Magnetization steps of spins 1 on a polyhedron of 8 triangles and 8 quadrilaterals

All 14 sites have spin s = 1. H = Σ J Sᵢ·Sⱼ over 28 bonds:
J = 1 on the path 1–2–…–14, 1–4, 1–5, 1–6, 2–7, 2–10, 3–10, 3–11, 4–12, 5–13, 6–8, 7–9, 8–13, 9–14, 11–14, 12–14
Bound the lowest energy E(S) of each total spin. With M the total Sᶻ, which M are provably the ground state's in H − hM?

Bounds on E(S) are rounded outwards (lower ones down, upper ones up). Gaps, steps and percentages come from the printed numbers.

The polarized state has E(14) = 28×1 = 28. A magnon Σ uᵢS⁻ᵢ lowers this by ε if εuᵢ = Σⱼ J sⱼ(uᵢ − uⱼ). Here Σⱼ J sⱼ is 4 on every site, which leads to ε(ε − 4)⁴(ε − 5)²(ε − 7)(ε² − 7ε + 8)(ε² − 8ε + 11)² = 0. The largest ε is 7. With each spin split into 2s spins 1/2, magnons are bosons whose hard cores and SᶻSᶻ repulsion (J > 0) only raise the energy, so E(14 − k) ≥ 28 − 7k, and ε is the saturation field. A mode with this ε has u = 3 on {1,3,5,7,8,10,12,14} and −4 on {2,4,6,9,11,13}.

For S = 3, split H − 2M into solvable pieces, whose minima add up to a lower bound. S(A) sums the spins on the sites A, and a ⊗ b → c gives the sizes of two spins and of their sum. M′ is a piece's own M:
  0.5 S(1,4,5)² − M′ is least at spin 0: 0.5×0 − 1×0 = 0; likewise S(2,3,10)², S(7,8,9)² and S(12,13,14)²
  S(1,7)·S(2,6) − M′ is least at 2 ⊗ 2 → 0: −6 − 1×0 = −6; likewise S(3,12)·S(4,11), S(5,8)·S(6,13) and S(9,11)·S(10,14)
The pieces' fields total 2×1 = 2 on every site. Subtract the squares' s(s+1) terms, 12. The sum is −4×6 − 12 = −36, so at M = S, E(S) ≥ −36 + 2S.

A moment bound minimizes ⟨H⟩ requiring only ⟨O†O⟩ ≥ 0 for spin polynomials O of a given degree, and that S² acts as S(S+1) in the moments used. From degree 2 it also uses two facts about a sector's lowest state: ⟨[H, Sᵢ·Sⱼ×Sₖ]⟩ = 0, and ⟨[O, [H, O]]⟩ ≥ 0 for O = Σ c Sᵢ·Sⱼ. At S = 3 the sizes are 17 (<0.1 s) and 594 (1 s) moments. Certified bounds on E(S), with the pieces retuned for each S:
S | multiplets | magnons ≥ | pieces ≥ | degree 1 ≥ | degree 2 ≥ | trial ≤
13 | 13 | 21.000 | 20.800 | 3.499 | 20.738 | 21.000
12 | 91 | 14.000 | 13.600 | −3.001 | 13.980 | 14.368
11 | 441 | 7.000 | 6.400 | −9.001 | 7.721 | 8.183
10 | 1638 | 0.000 | 0.000 | −14.501 | 1.965 | 2.466
9 | 4914 | −7.000 | −6.000 | −19.501 | −3.286 | −2.769
8 | 12,285 | −14.000 | −11.429 | −24.001 | −8.026 | −7.518
7 | 26,091 | −21.000 | −16.000 | −28.001 | −12.251 | −11.771
6 | 47,619 | −28.000 | −20.000 | −31.501 | −15.957 | −15.519
5 | 75,075 | −35.000 | −24.000 | −34.501 | −19.140 | −18.755
4 | 102,102 | −42.000 | −28.000 | −37.001 | −21.797 | −21.471
3 | 118,482 | −49.000 | −30.000 | −39.001 | −23.924 | −23.657
2 | 113,841 | −56.000 | −32.000 | −39.737 | −25.470 | −25.306
1 | 83,097 | −63.000 | −32.000 | −38.820 | −25.392 | −24.712
0 | 30,537 | −70.000 | −32.000 | −37.094 | −24.982 | −24.212

Relative to the spectrum's width, about 28 + 25.306 = 53.306, the worst gaps to the trial energies are 86% for magnons (at S = 0), 15% for pieces (at S = 0), 33% for degree 1 (at S = 13) and 1.4% for degree 2 (at S = 0).

M = S is lowest wherever its trial energy − hS is below the lower bound − hS′ of every other spin S′. That proves these steps below saturation:
  M = 2 between h = −25.306 + 25.392 = 0.086 and −23.924 + 25.306 = 1.382
  M = 3 between h = −23.657 + 25.47 = 1.813 and −21.797 + 23.657 = 1.86
The widest of these, at 1/7 of the full M, spans 19% of the saturation field. With the upper and lower bounds swapped, the same test shows that S = 0 is never lowest at any h ≥ 0. The table leaves M = 1, 4, 5, 6, 7, 8, 9, 10, 11, 12 and 13 undecided.